Boundary terms in a cluster bound for the spinless model with two repulsions on the strained honeycomb lattice at n = 1/2

Spinless fermions move on an infinite two-dimensional lattice with sites A and B in each cell. Each cell's bonds, with the far end's cell offset in brackets, are of four types:
  α (zigzag chains): B–A(1,0), B–A(0,1), with t = 1, V = 3
  β (between chains): A–B, with t = 1.4, V = 3
  γ (farther pairs): A–A(1,0), B–B(1,0), A–A(0,1), B–B(0,1), with t = 0, V = 1.5
  δ (farther pairs): A–A(1,−1), B–B(1,−1), with t = 0, V = 1.5
Each site has nine bonds.

  H = Σ_bonds [−t T_ij + V q_i q_j],

with T_ij = c†_i c_j + h.c. and q_i = n_i − ½. There are n = 1/2 fermions per site, or 1 per cell, and e is the ground-state energy per site.

Take the cluster A01 B01 A02 A10 B10 A11 B11 A12 A20, with sites numbered 1 to 9 in that order. Sites are named by position, so B10 is site B of cell (1,0). Which equalities between the means of equivalent operators raise its lower bound on e most, starting from equal weights?

Bounds are rounded outwards (lower ones down, upper ones up). Gaps and percentages come from the printed numbers.

Averaging a ground state over the lattice's symmetries keeps its energy and gives equivalent terms equal means. All sites are equivalent. So if a cluster operator h has the same total coefficient, for each type of term, as one cell of H, then 2e = ⟨h⟩, which is at least the lowest level λ of h over all sectors of particle number. Particle–hole symmetry makes a chemical potential unnecessary. A cluster's means refer to the lowest state of h, or to a mixture if there are several. The cluster has the bonds α 23 26 56 59 78, β 12 45 67, γ 13 16 27 38 46 49 57 68, δ 14 25 36 69. Equal weights give
  h = −0.4(T_23 + T_26 + T_56 + T_59 + T_78) − (7/15)(T_12 + T_45 + T_67) + 1.2(q_2 q_3 + q_2 q_6 + q_5 q_6 + q_5 q_9 + q_7 q_8) + (q_1 q_2 + q_4 q_5 + q_6 q_7) + 0.75(q_1 q_3 + q_1 q_4 + q_1 q_6 + q_2 q_5 + q_2 q_7 + q_3 q_6 + q_3 q_8 + q_4 q_6 + q_4 q_9 + q_5 q_7 + q_6 q_8 + q_6 q_9),
and e ≥ −1.6039. The largest sector has 126 states. Some of the means that should agree are (uncertified)
  T_23 0.499, T_26 0.367, T_56 0.364, T_59 0.554, T_78 0.798;
  q_2 q_3 −0.079, q_2 q_6 −0.034, q_5 q_6 −0.035, q_5 q_9 −0.086, q_7 q_8 −0.218;
  T_12 0.708, T_45 0.684, T_67 0.390;
  q_1 q_2 −0.145, q_4 q_5 −0.138, q_6 q_7 −0.089;
  q_1 q_3 −0.023, q_1 q_6 −0.046, q_2 q_7 −0.035, q_3 q_8 −0.123, q_4 q_6 −0.047, q_4 q_9 −0.023, q_5 q_7 −0.027, q_6 q_8 0.059;
  q_1 q_4 −0.075, q_2 q_5 −0.033, q_3 q_6 −0.101, q_6 q_9 −0.096.

Upper bounds come from trial states. Uncorrelated sites, filled at random, have energy 0. A Hartree–Fock state with about equal densities on all sites gives e ≤ −1.2184. Separate strips holding 22/27 of the bonds, in matrix-product states of bond dimension 120, give e ≤ −1.2199. A gap is the distance from a lower bound to −1.2199, relative to the energy 1.2199 gained over the uncorrelated sites.

If operators F and G are equivalent in the lattice, a multiple of F − G may be added to h, and the best one forces ⟨F⟩ = ⟨G⟩. For the five types of operator whose means disagree most, among simple ones on up to three orbitals, imposing just the most violated relation gives
  T_78 − T_56, with mean 0.434: e ≥ −1.5732;
  T_12 − T_67, with mean 0.318: e ≥ −1.5837;
  q_2 q_6 − q_7 q_8, with mean 0.184: e ≥ −1.5330;
  q_6 q_8 − q_3 q_8, with mean 0.182: e ≥ −1.5752;
  q_3 q_4 − q_8 q_9, with mean 0.144: e ≥ −1.5881.
Each step below makes such trials and keeps the best, reoptimizing all coefficients. An arrow is a translation, and ~ another symmetry.
step | F | G | their sites | ⟨F⟩, ⟨G⟩ before | both after | lower bound | its rise as a share of the starting gap
1 | q_2 q_6 | q_7 q_8 | B01 A11 ~ B11 A12 | −0.034, −0.218 | −0.125 | −1.5330 | 18%
2 | T_59 | T_56 | B10 A20 ~ B10 A11 | 0.684, 0.227 | 0.390 | −1.5085 | 6.4%
3 | T_78 | T_56 | B11 A12 → B10 A11 | 0.620, 0.390 | 0.459 | −1.4957 | 3.3%
4 | q_1 q_6 | q_3 q_8 | A01 A11 → A02 A12 | 0.031, −0.173 | −0.058 | −1.4625 | 8.6%
5 | T_23 | T_26 | B01 A02 ~ B01 A11 | 0.666, 0.336 | 0.473 | −1.4489 | 3.5%
6 | T_45 | T_67 | A10 B10 → A11 B11 | 0.674, 0.493 | 0.568 | −1.4410 | 2.1%
7 | q_2 q_5 | q_1 q_4 | B01 B10 ~ A01 A10 | −0.029, −0.120 | −0.052 | −1.4295 | 3.0%
8 | q_9 T_68 | q_4 T_13 | A20 A11 A12 → A10 A01 A02 | 0.014, −0.097 | −0.015 | −1.4251 | 1.1%
9 | q_8 T_69 | q_3 T_14 | A12 A11 A20 → A02 A01 A10 | −0.008, −0.099 | −0.037 | −1.4214 | 1.0%
10 | q_2 T_49 | q_9 T_27 | B01 A10 A20 ~ A20 B01 B11 | 0.064, −0.022 | 0.015 | −1.4180 | 0.9%
11 | T_12 | T_67 | A01 B01 → A11 B11 | 0.681, 0.608 | 0.625 | −1.4165 | 0.4%
12 | q_1 q_9 | q_3 q_4 | A01 A20 ~ A02 A10 | 0.049, −0.027 | 0.020 | −1.4151 | 0.4%
13 | q_5 T_13 | q_3 T_57 | B10 A01 A02 ~ A02 B10 B11 | 0.033, −0.020 | 0.005 | −1.4134 | 0.4%
14 | q_6 T_18 | q_3 T_18 | A11 A01 A12 ~ A02 A01 A12 | −0.014, −0.069 | −0.028 | −1.4118 | 0.4%
15 | q_9 T_57 | q_3 T_27 | A20 B10 B11 ~ A02 B01 B11 | 0.054, −0.014 | 0.017 | −1.4102 | 0.4%

At step 4 the largest mismatch, 0.212 between q_7 T_38 and q_5 T_16, would have gained 0.0020, against 0.0332 for the one kept. Steps 8, 9, 10, 12, 13, 14 and 15 bring in operators that h did not contain. Rounded to three decimals, the final certificate adds to h
  0.895(q_2 q_6 − q_7 q_8) + 0.198(T_59 − T_56) + 0.273(T_78 − T_56) + 0.671(q_1 q_6 − q_3 q_8) + 0.231(T_23 − T_26) + 0.175(T_45 − T_67) + 0.618(q_2 q_5 − q_1 q_4) + 0.083(q_9 T_68 − q_4 T_13) + 0.042(q_8 T_69 − q_3 T_14) + 0.117(q_2 T_49 − q_9 T_27) + 0.132(T_12 − T_67) + 0.048(q_1 q_9 − q_3 q_4) + 0.149(q_5 T_13 − q_3 T_57) + 0.137(q_6 T_18 − q_3 T_18) + 0.095(q_9 T_57 − q_3 T_27).
With 0, 1, 2, … fermions the lowest levels are about 4.50, −0.56, −2.16, −2.820, −2.820, −2.820, −2.820, −2.16, −0.56, 4.50. The proved minimum gives e ≥ −2.8204/2 = −1.4102.

Optimizing the weights of H's terms imposes 22 relations and gives −1.4123. Whole families add to that:
family | more relations | lower bound | share of that gap closed
+ q_k T_ij | 64 | −1.3876 | 13%
+ T_ij | 5 | −1.4101 | 1.1%
+ q_i q_j | 7 | −1.4107 | 0.8%
+ the families on up to two orbitals together | 12 | −1.4083 | 2.1%
+ the families on up to three orbitals together | 76 | −1.3857 | 14%
The single families' largest mismatches at the optimized weights are q_9 T_68 0.010 against q_1 T_49 −0.105; T_24 −0.099 against T_37 −0.157; q_3 q_4 0.033 against q_8 q_9 −0.008.
The last row took 4 s from a warm start, and the 15 chosen relations reach 89% of its gain over their starting point.

The gap 0.1658 of the best bound splits among the terms of H by the difference of their uncertified means:
term | coefficient per site | mean in the bound | in the best trial state | part of the gap
T_ij on α bonds | −1 | 0.42935 | 0.25127 | 0.1781
q_i q_j on α bonds | 3 | −0.05387 | −0.02688 | 0.0810
T_ij on β bonds | −0.7 | 0.67085 | 0.80667 | −0.0951
q_i q_j on β bonds | 1.5 | −0.13861 | −0.18430 | −0.0685
q_i q_j on γ bonds | 3 | −0.01688 | −0.00111 | 0.0473
q_i q_j on δ bonds | 1.5 | −0.04435 | −0.02904 | 0.0230

Result: −1.3857 ≤ e ≤ −1.2199, a gap of 14%. The lower bound comes from adding the families on up to three orbitals together, by a separate certificate that is not shown.